Quantum Max Cut on a graph with 6 vertices and 7 edges

On 6 qubits, hᵢⱼ = (1 − SWAPᵢⱼ)/2 projects on a singlet. Bound the top eigenvalue λ of Σ hᵢⱼ over the 7 edges 1–2, 2–3, 2–5, 2–6, 4–5, 4–6, 5–6.

Bounds are rounded outwards (lower ones down, upper ones up). Percentages come from the printed bounds, and the share of λ that the matching achieves is rounded down.

Any state's score bounds λ from below. A maximum cut, {1,3,5,6} | {2,4}, misses 5–6, and scores 6/2 as a product state. Singlets on the matching 2–6, 4–5 leave 1/4 on the other edges, and score 2 + 5/4 = 3.25.

From above, a star of d edges has Σh ≤ (d+1)/2, so the positive parts of 2⟨h⟩ − 1 form a fractional matching. Its dual, yᵢ + yⱼ ≥ 1 with y = 1 on {2} and 1/2 on {4,5,6} (0 elsewhere), gives λ ≤ (7 + 2.5)/2 = 4.75.

Squares of Hermitian operators are nonnegative, and expand by h² = h and {hᵢⱼ, hᵢₖ} = (hᵢⱼ + hᵢₖ − hⱼₖ)/2.
  (5 − 2(h₁₂ + h₂₃ + h₂₅ + h₂₆))² = 25 − 10(h₁₂ + h₂₃ + h₂₅ + h₂₆) − 2(h₁₃ + h₁₅ + h₁₆ + h₃₅ + h₃₆ + h₅₆), weight 3
  (3 − 2(h₄₅ + h₄₆ + h₅₆))² = 9 − 6(h₄₅ + h₄₆ + h₅₆), weight 5
The weighted sum is ≥ 0, with constant 3×25 + 5×9 = 120. Dropping non-edges, each coefficient of −h should reach 30:
  1–2, 2–3: 3×10 = 30
  2–5, 2–6: 3×10 = 30
  4–5, 4–6: 5×6 = 30
  5–6: 3×2 + 5×6 = 36
So λ ≤ 120/30 = 4.

Diagonalization certifies 3.92976 ≤ λ ≤ 3.92977. Measured from the lower end, the stars are 21% off and these squares 1.8%. At level k of a hierarchy, a semidefinite program finds the best sum of squares of degree-k polynomials in Paulis or swaps:
  Pauli level 1 (8 moments): λ ≤ 5.5001, 40% off
  swap level 1 (25 moments): λ ≤ 3.9353, 0.14% off
  Pauli level 2 (25 moments): λ ≤ 3.9312, 0.037% off
  swap level 2 (31 moments, 0.1 s): λ ≤ 3.92977, <0.001% off

Uncertified ⟨h⟩ at swap level 1 (in brackets, the top eigenstate), for one edge of each symmetry class: 0.63 (0.63) on 1–2, 0.60 (0.60) on 2–5, 0.74 (0.74) on 4–5, 0.01 (0.00) on 5–6.

Total spin 3 scores 0. For each lower total spin S, the top eigenvalue, and its bound from swap level 1 with ⟨hS²⟩ = S(S+1)⟨h⟩ imposed:
  S = 2, irrep [5,1], dimension 6 − 1 = 5: x/2 ≈ 2.618, where x² − 6x + 4 = 0; bound 2.619
  S = 1, irrep [4,2], dimension 15 − 6 = 9: x/2 ≈ 3.930, where x³ − 13x² + 46x − 44 = 0; bound 3.931
  S = 0, irrep [3,3], dimension 20 − 15 = 5: 3.5; bound 3.501
Only S = 1 has a bound reaching λ.

By the printed squares alone, the matching achieves 3.25/4 ≥ 81.2% of λ.